Hydrogen in a spherical cavity with a Robin wall: local-energy bounds

In atomic units, H = −½∇² − 1/r acts in the 3D continuum region r < 5, with ∂ψ/∂r = −½ψ at r = 5. Bound E, the lowest level with ℓ = 0, from both sides. Levels are counted within that sector.

Bounds are rounded outwards (lower ones down, upper ones up). Gaps come from the printed numbers.

Put r = 5x and write the radial function as f(x). On 0 < x < 1,
  Hf = [−x f″ − 2f′ − 10f]/(50x).
The boundary condition is f′(1) = −(5/2)f(1). If f > 0 inside, E lies between the extremes of the local energy e = Hf/f (Barta). For e to stay finite, f needs f′(0) = −5f(0) (the cusp).

For f = a₀ + a₁x + a₂x² that means 5a₀ + a₁ = 0 and 5a₀ + 7a₁ + 9a₂ = 0, so f = 3 − 15x + 10x². It has a zero between 0 and 1/2, since f(1/2) = −2, and gives no bound.

Degree 7 allows:
  f = 198 − 990x + 2405x² − 3612x³ + 3537x⁴ − 2205x⁵ + 795x⁶ − 126x⁷,
  f′ = −990 + 4810x − 10836x² + 14148x³ − 11025x⁴ + 4770x⁵ − 882x⁶,
  f″ = 4810 − 21672x + 42444x² − 44100x³ + 23850x⁴ − 5292x⁵,
  50x·Hf = −4530x + 19294x² − 34620x³ + 30780x⁴ − 11340x⁵ − 894x⁶ + 1260x⁷,
  e = (−2265 + 9647x − 17310x² + 15390x³ − 5670x⁴ − 447x⁵ + 630x⁶)/(4950 − 24750x + 60125x² − 90300x³ + 88425x⁴ − 55125x⁵ + 19875x⁶ − 3150x⁷).
Expand both polynomials in x^j(1 − x)^(7 − j):
j | numerator | denominator | ratio
0 | −2265 | 4950 | −0.458
1 | −6208 | 9900 | −0.627
2 | −6993 | 15575 | −0.449
3 | −5730 | 12325 | −0.465
4 | −3545 | 6725 | −0.527
5 | −1077 | 2300 | −0.468
6 | −237 | 475 | −0.499
7 | −25 | 50 | −0.500
The denominators are positive, so f has no other zero and e is a weighted mean of the ratios. Rows 1 and 2, rounded outwards, prove −0.628 ≤ E ≤ −0.448. Subdivision sharpens that to −0.512 ≤ E ≤ −0.457, with e least near x = 0.30.

The next level in the sector is Δ ≈ 0.448 higher. Polynomials fitted to flatten e about a numerical solution's energy, checked exactly, give:
degree | lower | upper | gap/Δ | seconds
4 | −0.84 | 0.03 | 1.9 | 0.007
6 | −0.527 | −0.460 | 0.15 | 0.007
8 | −0.5028 | −0.5004 | 0.0054 | 0.01
10 | −0.501689 | −0.501640 | 1.1e-4 | 0.02
13 | −0.501664764 | −0.501664696 | 1.5e-7 | 0.03

At E ≈ −0.5017 the eigenfunction's series begins 1 − 5x + 12.5x² − 20.9x³ + 26.1x⁴ − 26.2x⁵, and f/198 begins 1 − 5x + 12.1x² − 18.2x³ + 17.9x⁴ − 11.1x⁵. The printed f of degree 7 has ⟨r⟩ ≈ 1.520, against 1.516 for the eigenfunction (both uncertified). Its bounds are 0.12 Δ apart, while its mean energy is only 8.9e-5 Δ above E (from unrounded values).

The sector's lowest level of H + gr² is concave in g, with slope ⟨r²⟩. Local-energy bounds put it above −0.50135897 at g = 0.0001, above −0.50197107 at g = −0.0001 and below −0.50166472 at g = 0. The two chords give 3.0575 ≤ ⟨r²⟩ ≤ 3.0635.